Bound states of a waveguide junction with three leads

· ← A → · · ·
· · B · · · ·
· C D E F · ·
· · G H I J K
L M N O P · ·
· Q · · R → ·

The lettered columns are 5, 4, 3, 3, 4, 4 and 4 wide, and the rows, from the top, 4, 5, 5, 3, 5 and 5 high. Each arrow continues its row or column to infinity. With hard walls, bound the eigenvalues λₙ of −∇² below the continuum.

Bounds are rounded outwards (lower ones down, upper ones up). Gaps and binding energies come from the printed numbers.

The leads are 4 and 5 wide, so the continuum's edge is π²/25 = 0.3947842. Hersch's method gives each shared border its own number p, and adds p∫ψ² over that border to the energy on one side and −p∫ψ² on the other, which changes nothing in total. Each piece then separates into intervals with these Robin coefficients at their ends (∞ at walls), and λ₁ is at least the lowest piece's level. The table gives each interval's two coefficients and its ground state, with rounded constants and coordinates measured within the piece, and adds up the exact levels, each rounded down.

piece | x ends: ground state | y ends: ground state | level ≥
A | (0.7, 0.7): cos(0.584x − 0.88) | (−0.48, ∞): sinh(0.456(4−y)) | 0.340 − 0.208 = 0.132
B | (∞, ∞): sin(πx/3) | (−0.98, 0.48): cosh(0.980(5−y) + 0.54) | 1.096 − 0.961 = 0.135
C | (∞, −0.53): sinh(0.513x) | (∞, ∞): sin(πy/5) | −0.263 + 0.394 = 0.131
D | (0.53, −0.11): sin(0.239x + 0.42) | (0.02, 0.98): sin(0.274(5−y) + 0.27) | 0.056 + 0.075 = 0.131
E | (0.11, 0.1): cos(0.258x − 0.40) | (−0.08, ∞): sin(0.253(5−y)) | 0.066 + 0.063 = 0.129
F | (−0.1, ∞): sin(0.316(4−x)) | (−0.14, ∞): sin(0.184(5−y)) | 0.099 + 0.033 = 0.132
G | (∞, −0.16): sin(0.395x) | (−0.05, −0.02): cosh(0.155(3−y) − 0.13) | 0.156 − 0.024 = 0.132
H | (0.16, 0.11): cos(0.289x − 0.51) | (0.07, 0.08): cos(0.219y − 0.31) | 0.083 + 0.048 = 0.131
I | (−0.11, 0.98): sin(0.222(4−x) + 0.22) | (0.12, 0.14): cos(0.285y − 0.40) | 0.049 + 0.081 = 0.130
J | (−0.98, 0.98): exp(−0.98x) | (∞, ∞): sin(πy/3) | −0.961 + 1.096 = 0.135
K | (−0.98, ∞): sinh(0.979(4−x)) | (∞, ∞): sin(πy/3) | −0.959 + 1.096 = 0.137
L | (∞, −0.52): sinh(0.514x) | (∞, ∞): sin(πy/5) | −0.265 + 0.394 = 0.129
M | (0.52, −0.35): sinh(0.341x + 0.78) | (0.69, ∞): sin(0.502(5−y)) | −0.116 + 0.252 = 0.136
N | (0.35, −0.14): sin(0.132x + 0.36) | (∞, 0.05): sin(0.343y) | 0.017 + 0.117 = 0.134
O | (0.14, 0.06): cos(0.249x − 0.51) | (∞, −0.07): sin(0.262y) | 0.062 + 0.068 = 0.130
P | (−0.06, ∞): sin(0.350(4−x)) | (0.45, −0.12): sin(0.0878y + 0.19) | 0.122 + 0.007 = 0.129
Q | (∞, ∞): sin(πx/4) | (∞, −0.69): sinh(0.689y) | 0.616 − 0.475 = 0.141
R | (∞, 0.51): sin(0.574x) | (∞, −0.45): sinh(0.439y) | 0.329 − 0.193 = 0.136

The leads at A, with p = −0.7, have π²/16 − 0.7² ≥ 0.126 and the lead at R, with p = −0.51, has π²/25 − 0.51² ≥ 0.134. So λ₁ ≥ 0.126.

Cutting off a lead 1.5 widths down with a Robin wall of coefficient κ leaves a tail that costs at least its threshold minus κ². So λₙ is at least the smaller of that and the cut region's n-th level, which finite elements bound by Lehmann–Goerisch. The same functions, with tails that decay at the rate κ, give upper bounds. Binding is the edge minus the upper bound.

n | widest lead's κ | lower | upper | binding/edge | gap/binding
1 | 0.5037 | 0.140939 | 0.140941 | 64.3% | 0.00079%
2 | 0.3251 | 0.289007 | 0.289014 | 26.8% | 0.0066%
3 | 0.2113 | 0.350068 | 0.350084 | 11.3% | 0.036%

Neumann cuts at the arrows' tails (Robin ones in narrower leads) leave level 4 at or above 0.4044, so exactly three levels lie below the edge. The maps give the trial probabilities in percent (uncertified), with the sign of ψ, or ± where both signs matter.

n = 1, with under 1% in the leads:
 ·  · <1  ·  ·  ·  ·
 ·  · <1  ·  ·  ·  ·
 · <1  6 14  8  ·  ·
 ·  ·  7 22 13 <1 <1
<1 <1  6 15  9  ·  ·
 · <1  ·  · <1  ·  ·

n = 2, with under 1% in the leads:
  ·   ·  <1   ·   ·   ·   ·
  ·   ·  <1   ·   ·   ·   ·
  ·  +3 +16 +20  +7   ·   ·
  ·   ·  ±1  ±3  ±1  <1  <1
 −1  −6 −12 −18 −11   ·   ·
  ·  <1   ·   ·  −1   ·   ·

n = 3, with 1% in the leads:
  ·   ·  <1   ·   ·   ·   ·
  ·   ·  <1   ·   ·   ·   ·
  ·  +2  +9  ±2  −3   ·   ·
  ·   ·  +4  ±2 −11  <1  <1
 +6 +29 +15  ±2 −11   ·   ·
  ·  +2   ·   ·  −1   ·   ·